The ground-state spin of Mn₅Cu₄ as a 9-site fragment of the face-centred cubic lattice

Sites 1, 2, 5, 8 are Cu²⁺ (s = 1/2); sites 3, 4, 6, 7, 9 are Mn²⁺ (s = 5/2). H = Σ J Sᵢ·Sⱼ over 11 bonds (model values, cm⁻¹):
J = −20 on 1–2, 5–8
J = 10 on 1–3, 2–3, 5–9, 8–9
J = 4 on 3–4, 4–6, 4–7, 6–7, 6–9
Without diagonalizing, which total spin from 1/2 to 29/2 has the least energy E(S)? M is the total Sᶻ.

Bounds are rounded outwards (lower ones down, upper ones up). Differences and the percentage come from the printed bounds.

Lieb–Mattis fails on the loop 4–6–7–4, with its 3 antiferromagnetic bonds. A best collinear state turns 3, 5, 6, 8 down and frustrates 4–7, for an energy −185 + 2×25 = −135 and |M| = 5/2. Others tie with it at |M| = 1/2.

S(A) sums the spins on the sites A, and a ⊗ b → c gives the sizes of two spins and of their sum. In a coupled state Sᵢ acts as gᵢS(A) (projection theorem), with g = 1 at first. Joining A to B adds the energy K times the product S(A)·S(B), where K = Σ J gᵢgⱼ over the bonds between them:
  Align S(1,2) to 1: g = 1/2, inner bonds −20×0.25 = −5.
  Align S(5,8) to 1: g = 1/2, inner bonds −20×0.25 = −5.
  S(1,2) with S₃, 1 ⊗ 5/2 → 3/2: product (3.75 − 2 − 8.75)/2 = −3.5, K = 2×10×(1/2) = 10, energy −35; g scales by (2 − 3.5)/3.75 = −2/5 and 7/5.
  S(1,2,3) with S₄, 3/2 ⊗ 5/2 → 1: product (2 − 3.75 − 8.75)/2 = −5.25, K = 4×(7/5) = 5.6, energy −29.4; g scales by (3.75 − 5.25)/2 = −3/4 and 7/4.
  S(5,8) with S₉, 1 ⊗ 5/2 → 3/2: product (3.75 − 2 − 8.75)/2 = −3.5, K = 2×10×(1/2) = 10, energy −35; g scales by (2 − 3.5)/3.75 = −2/5 and 7/5.
  S(1,2,3,4) with S₇, 1 ⊗ 5/2 → 5/2: product (8.75 − 2 − 8.75)/2 = −1, K = 4×(7/4) = 7, energy −7; g scales by (2 − 1)/8.75 = 4/35 and 31/35.
  S(1,2,3,4,7) with S(5,8,9), 5/2 ⊗ 3/2 → 4: product (20 − 8.75 − 3.75)/2 = 3.75, K = 0, energy 0; g scales by (8.75 + 3.75)/20 = 5/8 and 3/8.
  S(1…5,7,8,9) with S₆, 4 ⊗ 5/2 → 3/2: product (3.75 − 20 − 8.75)/2 = −12.5, K = 4×(1/8) + 4×(31/56) + 4×(21/40) = 337/70, energy −1685/28.
So min E ≤ −2×5 − 2×35 − 29.4 − 7 − 1685/28 < −176.57, with S = 3/2. A matrix-product state certifies E(3/2) ≤ −182.34. Any sector with a lower bound above that is out.

Split H − 18M into solvable pieces, whose minima add up to a lower bound. M′ is a piece's own M:
  −20 S₁·S₂ is least at 1/2 ⊗ 1/2 → 1: 20×(−0.25) = −5; likewise S₅·S₈
  6 S₃·S(1,2) − 10M′ is least at 5/2 ⊗ 1 → 3/2: 6×(−3.5) − 10×(3/2) = −36; likewise S₉·S(5,8)
  4 S₃·S(1,2,4) − 8M′ is least at 5/2 ⊗ 7/2 → 1: 4×(−11.25) − 8×1 = −53; likewise S₉·S(5,6,8)
  2 S(4,6,7)² − 10M′ is least at spin 3/2: 2×3.75 − 10×(3/2) = −7.5
Bonds in several pieces get their full J: 6 + 4 = 10 on 1–3 (and bonds equivalent by symmetry). The pieces' fields total 10 + 8 = 18 on 1…6, 8, 9; 10 on 7. The field missing on single spins costs at most 8×(5/2) = 20. Subtract the squares' s(s+1) terms, 52.5. The sum is −2×5 − 2×36 − 2×53 − 7.5 − 20 − 52.5 = −268, so at M = S, E(S) ≥ −268 + 18S. That reaches −182.34 at S ≈ 4.76, and excludes S ≥ 11/2.

A moment bound minimizes ⟨H⟩ requiring only ⟨O†O⟩ ≥ 0 for spin polynomials O of a given degree (at degree 3, scalars and vectors on connected sites), and that S² acts as S(S+1) in the moments used. Optimality adds two facts about a sector's lowest state: ⟨[H, Sᵢ·Sⱼ×Sₖ]⟩ = 0, and ⟨[O, [H, O]]⟩ ≥ 0 for O = Σ c Sᵢ·Sⱼ. Certified bounds on E(S) (costs are for S = 3/2), with a dash where one wasn't run:
S | multiplets | degree 1 (13 moments, <0.1 s) ≥ | degree 2 (152, <0.1 s) ≥ | + optimality (152, 0.1 s) ≥ | + degree 3 (351, 0.2 s) ≥ | trial ≤
1/2 | 672 | −254.70 | −182.20 | −182.10 | −181.62 | −181.53
3/2 | 1248 | −253.94 | −183.39 | −183.24 | −182.48 | −182.34
5/2 | 1642 | −249.09 | −179.40 | −179.15 | −178.24 | −178.08
7/2 | 1808 | −240.67 | −170.77 | – | – | –
9/2 | 1760 | −228.89 | −158.11 | – | – | –
The spins not listed are already excluded.

Degree 1 removes none; degree 2 removes S = 1/2, 5/2, 7/2 and 9/2. E(3/2) is enclosed to 0.14 cm⁻¹ (0.077% of 182.34). So the ground state has S = 3/2, and not the collinear 1/2 or 5/2. The lowest level of another spin lies between −181.62 + 182.34 = 0.72 and −181.53 + 182.48 = 0.95 cm⁻¹ higher.

Uncertified mean ⟨Sᶻᵢ⟩ at M = S = 3/2 in the last relaxation (trial state in brackets): −0.14 (−0.14) on {1,2,5,8}, 0.89 (0.89) on {3,9}, −0.81 (−0.81) on {4,6}, 1.91 (1.91) on {7}. Over all sites they add up to M, apart from rounding.